An off-centre donor in a flat parabolic wire and a perpendicular magnetic field

The confinement has ω_x = 4, and B = 2 lies along z. In effective atomic units and without spin, H = ½(p + A)² + 8(x − 0.5)² − 1/r, with A = (0, 2x). Enclose E, the second level, in the 2D continuum.

Bounds, including intermediate ones, are rounded outwards (lower ones down, upper ones up). Gaps and percentages come from the printed numbers.

Expanded, H = H₀ − 1/r with H₀ = ½p² + 10x² − 8x + 2x p_y + 2. Its normal modes have Ω⁴ − 20Ω² = 0, or Ω = 0 and 4.472. So its spectrum starts at E₀ ≈ 2.236.

Giving 0.145p² to the attraction puts its level n = 3/2 at −(2/9)/0.29. Then H₀ − 0.145p² has Ω⁴ − 14.2Ω² = 0, or Ω = 0 and 3.7683; and a classical minimum of −58/255, so it's at least 1.6566. Together, E ≥ 0.8903.

To prove E ≥ ε, show that H − ε has at most one negative eigenvalue. For a share t of the kinetic energy, write H − ε = [t(p² + λ²)/2 − 1/r] + W. The bracket is diagonal in the Sturmians, which are Coulomb functions with the common exponent λ and ⟨1/r⟩ = 1. Its entries are tλn − 1, with n = radial nodes + |m| + ½, so only the first few are negative. If W ≥ 0, then W ≥ WP(PWP)⁻¹PW for any projector P (Aronszajn), and with P on a few Sturmians that leaves a finite matrix.

Now P takes all Sturmians with n ≤ N. The upper bound is Rayleigh–Ritz's in the same shells, with its own λ, and both are checked in interval arithmetic.
N | functions | λ | t | lower | upper | gap/binding | seconds, given λ
3/2 | 4 | 3.5 | 0.14 | 1.13 | 5.2 | 9.2 | 0.03
5/2 | 9 | 3 | 0.14 | 1.35 | 3.2 | 4.2 | 0.03
9/2 | 25 | 3 | 0.112 | 1.51 | 2.32 | 1.8 | 0.05
13/2 | 49 | 3 | 0.1 | 1.61 | 2.01 | 0.90 | 0.04
19/2 | 100 | 4 | 0.057 | 1.67 | 1.856 | 0.42 | 0.07
27/2 | 196 | 5 | 0.034 | 1.733 | 1.811 | 0.18 | 0.1
39/2 | 400 | 6 | 0.023 | 1.775 | 1.7949 | 0.045 | 0.6
51/2 | 676 | 5 | 0.031 | 1.7878 | 1.7924 | 0.010 | 2
With E₀ ≈ 2.23607, the binding energy obeys 0.4436 ≤ E₀ − E ≤ 0.4483, and relative gaps use its lower end. The earlier lower bound falls short of the best upper one by 203% (shared kinetic energy).

Keeping only the lowest angular momenta, at N = 27/2 and the same λ, with t searched afresh:
max abs(m) | its weight in ψ at N = 51/2 (uncertified) | lower | upper
0 | 0.1653 | 0.2 | 9.0
1 | 0.2703 | 1.07 | 4.5
2 | 0.3075 | 1.31 | 2.76
3 | 0.1233 | 1.47 | 2.21
4 | 0.0364 | 1.50 | 2.16

The best Ritz function's moments (uncertified) are ⟨1/r⟩ ≈ 0.792, ⟨x²⟩ ≈ 0.359, ⟨y²⟩ ≈ 3.27, ⟨x⟩ ≈ 0.487 and ⟨L_z⟩ ≈ −0.440.

Other levels, bounded the same way:
sector | level | lower | upper | level − E ≥ | ≤
all states | 1 | 0.02749 | 0.02750 | −1.76491 | −1.76030

Varying a factor on the confining frequencies:
factor | E₀ | binding at least | at most
0.3 | 1.166 | 0.73470 | 0.73482
0.7 | 1.720 | 0.5178 | 0.5224
1 | 2.236 | 0.4436 | 0.4483